A two-dimensional exciton with Rashba coupling in both bands

In effective atomic units, H = ½p² + (σ_xp_y − σ_yp_x) − 0.2(τ_xp_y − τ_yp_x) − 1/r describes the relative motion at zero total momentum, with Pauli matrices σ and τ for the two carriers and no exchange. Enclose E, the lowest level with J_z = L_z + (σ_z + τ_z)/2 = 0 and even parity under x → −x combined with σ_xτ_x, in the 2D continuum.

Bounds are rounded outwards (lower ones down, upper ones up), and each ε up to which W ≥ 0 is proved is rounded down. Gaps and percentages come from the printed numbers.

The mirror parity makes the two helicities equal, so the couplings add. Without the attraction, H₀ has in this sector the lowest band ½p² − √((0.8p_y)² + (0.8p_x)²). Its minimum is at |p| = 0.8, where the energy is E₀ = −0.8²/2 = −0.32. Below, a label (m, spin) stands for its normalized projection on the mirror sector, so that m = 0 with ↑↓ has the spinor (|↑↓⟩ + |↓↑⟩)/√2.

Absorbing the coupling into a matrix gauge field costs at most (1.44 + 1.44)/2, so the diamagnetic inequality gives E ≥ −2 − 1.44 = −3.44. Giving 0.355p² to the attraction puts its lowest level in this sector, n = 1/2, at −2/0.71. Then the band of H₀ − 0.355p² starts at −0.8²/0.58 = −32/29. Together, E ≥ −3.921. From above, the trial function e^(−λr) with n, m, spin = 1/2, 0, ↑↓ has ⟨H⟩ = 0.5λ² − 2λ, and λ = 2 gives E ≤ −2.

To prove E ≥ ε, show that H − ε has no negative eigenvalue. For a share t of the kinetic energy, write H − ε = [t(p² + λ²)/2 − 1/r] + W. The bracket is diagonal in the Sturmians, which are Coulomb functions with the common exponent λ and ⟨1/r⟩ = 1. Its entries are tλn − 1, with n = radial nodes + |m| + ½, so only the first few are negative. If W ≥ 0, then W ≥ WP(PWP)⁻¹PW for any projector P (Aronszajn), and with P on a few Sturmians that leaves a finite matrix. For one function φ, with w = ⟨s, Wφ⟩ on each Sturmian s, the determinant changes sign, so that one negative eigenvalue is lifted, if ⟨φ, Wφ⟩ + Σw²/(tλn − 1) < 0. Sturmians left out of a table have w = 0.

Take t = 0.68, λ = 2.2 and ε = −2.684. Then the band of H₀ − 0.34p² starts at −0.8²/0.64 = −1. That is at least ε + tλ²/2 = −1.0384, so W ≥ 0. For the single Sturmian φ with n, m, spin = 1/2, 0, ↑↓,
  Wφ = [0.352/r + 0.264 + (σ_xp_y − σ_yp_x) − 0.2(τ_xp_y − τ_yp_x)]φ.
The table has each operator's element between s and φ at λ = 1. By scaling, w is their sum with the weights 0.264/2.2 = 0.12, 1 and −0.2, plus 0.352 for s = φ.
s (n, m, spin) | overlap | σ_xp_y − σ_yp_x | τ_xp_y − τ_yp_x | w | tλn − 1 | w²/(tλn − 1)
1/2, 0, ↑↓ | 1/2 | 0 | 0 | 0.4120 | −0.252 | −0.6736
3/2, 0, ↑↓ | −1/2 | 0 | 0 | −0.06000 | 1.244 | 0.0029
3/2, 1, ↓↓ | 0 | √2/2 | √2/2 | 0.5657 | 1.244 | 0.2572
The last column and ⟨φ, Wφ⟩ = 0.4120 add up to −0.0015 < 0. That lifts the bracket's only negative entry, so E ≥ −2.684.

A mixture φ = Σ c·s does better, at t = 0.72, λ = 2 and ε = −2.6. Then the band of H₀ − 0.36p² starts at −0.8²/0.56 = −8/7. That covers ε + tλ²/2 = −1.16. With ⟨X⟩ for ⟨s, Xφ⟩ at λ = 2,
  w = ⟨s, Wφ⟩ = 0.56·n·c + 0.6⟨1⟩ + ⟨σ_xp_y − σ_yp_x⟩ − 0.2⟨τ_xp_y − τ_yp_x⟩.
s (n, m, spin) | c | ⟨1⟩ | ⟨σ_xp_y − σ_yp_x⟩ | ⟨τ_xp_y − τ_yp_x⟩ | w | tλn − 1 | w²/(tλn − 1)
1/2, 0, ↑↓ | 15 | 3.500 | −2.121 | −2.121 | 4.603 | −0.28 | −75.67
3/2, 0, ↑↓ | 1 | −3.000 | 0 | 0 | −0.9600 | 1.16 | 0.7945
3/2, 1, ↓↓ | −3 | −2.2500 | 10.607 | 10.607 | 4.616 | 1.16 | 18.37
5/2, 0, ↑↓ | 0 | −0.5000 | 2.121 | 2.121 | 1.397 | 2.6 | 0.7506
5/2, 1, ↓↓ | 0 | 1.299 | 1.225 | 1.225 | 1.759 | 2.6 | 1.190
Here Σ cw = 54.24 and the last column sums to −54.56. Their total is negative, so E ≥ −2.6.

Now P takes all Sturmians with n ≤ N. The upper bound is Rayleigh–Ritz's in the same shells, with its own λ, and both are checked in interval arithmetic.
N | functions | λ | t | lower | upper | gap/binding | seconds, given λ
1/2 | 1 | 2.3 | 0.656 | −2.670 | −2.00 | 0.30 | 0.009
3/2 | 3 | 2.3 | 0.64 | −2.5895 | −2.568 | 0.0095 | 0.007
5/2 | 5 | 2.3 | 0.64 | −2.58517 | −2.58397 | 5.3e-4 | 0.007
9/2 | 9 | 2.3 | 0.64 | −2.5849721 | −2.5849701 | 8.8e-7 | 0.007
The binding energy obeys 2.2649701 ≤ E₀ − E ≤ 2.2649721, and relative gaps use its lower end. The earlier lower bounds fall short of the best upper one by 38% (diamagnetic inequality), 59% (shared kinetic energy), 4.4% (one-function projection) and 0.66% (mixture).

Perturbation theory from −2 adds −0.64 (|m| = 1) at second order. Its total, −2.6400, is below the best lower bound by 2.4% of the binding energy.

At N = 5/2 and λ = 2.3, a small t leaves more Sturmians with tλn < 1, and a large t makes W ≥ 0 fail sooner:
t | 1/(tλ) | W ≥ 0 is proved up to ε = | lower
0.06 | 7.25 | −0.500 | none found
0.2 | 2.17 | −0.929 | −2.5940
0.4 | 1.09 | −1.592 | −2.5866
0.64 | 0.679 | −2.582 | −2.58517
0.81 | 0.537 | −3.827 | −3.83

The best Ritz function's moments (uncertified), with the first trial's in brackets, are ⟨1/r⟩ ≈ 4.08 (4.00), ⟨r⟩ ≈ 0.485 (0.500), ⟨σ_xp_y − σ_yp_x⟩ ≈ −1.36 (0), ⟨τ_xp_y − τ_yp_x⟩ ≈ −1.36 (0) and ⟨σ·τ⟩ ≈ 1.00 (1.00). The weights of abs(m) = 0 and 1 are 0.8510 and 0.1490.

Other levels, bounded the same way:
sector | level | lower | upper | level − E ≥ | ≤
J_z = 0, odd mirror parity | 1 | −3.2288 | −3.2287 | −0.6439 | −0.6437
J_z = 1 | 1 | −2.9544 | −2.9543 | −0.3695 | −0.3693
J_z = 2 | 1 | −1.2703 | −1.2702 | 1.3146 | 1.3148

The sector's lowest level of H + g(σ_xp_y − σ_yp_x) is concave in g, and its slope is the mean ⟨σ_xp_y − σ_yp_x⟩. So the chords between lower bounds at ±g and E ≤ −2.5849701 enclose that mean.
g | lower at g | lower at −g | mean ≥ | ≤
0.3 | −3.0500656 | −2.2399062 | −1.56 | −1.15
0.03 | −2.6264132 | −2.5447230 | −1.382 | −1.341
0.003 | −2.5890629 | −2.5808933 | −1.3643 | −1.3589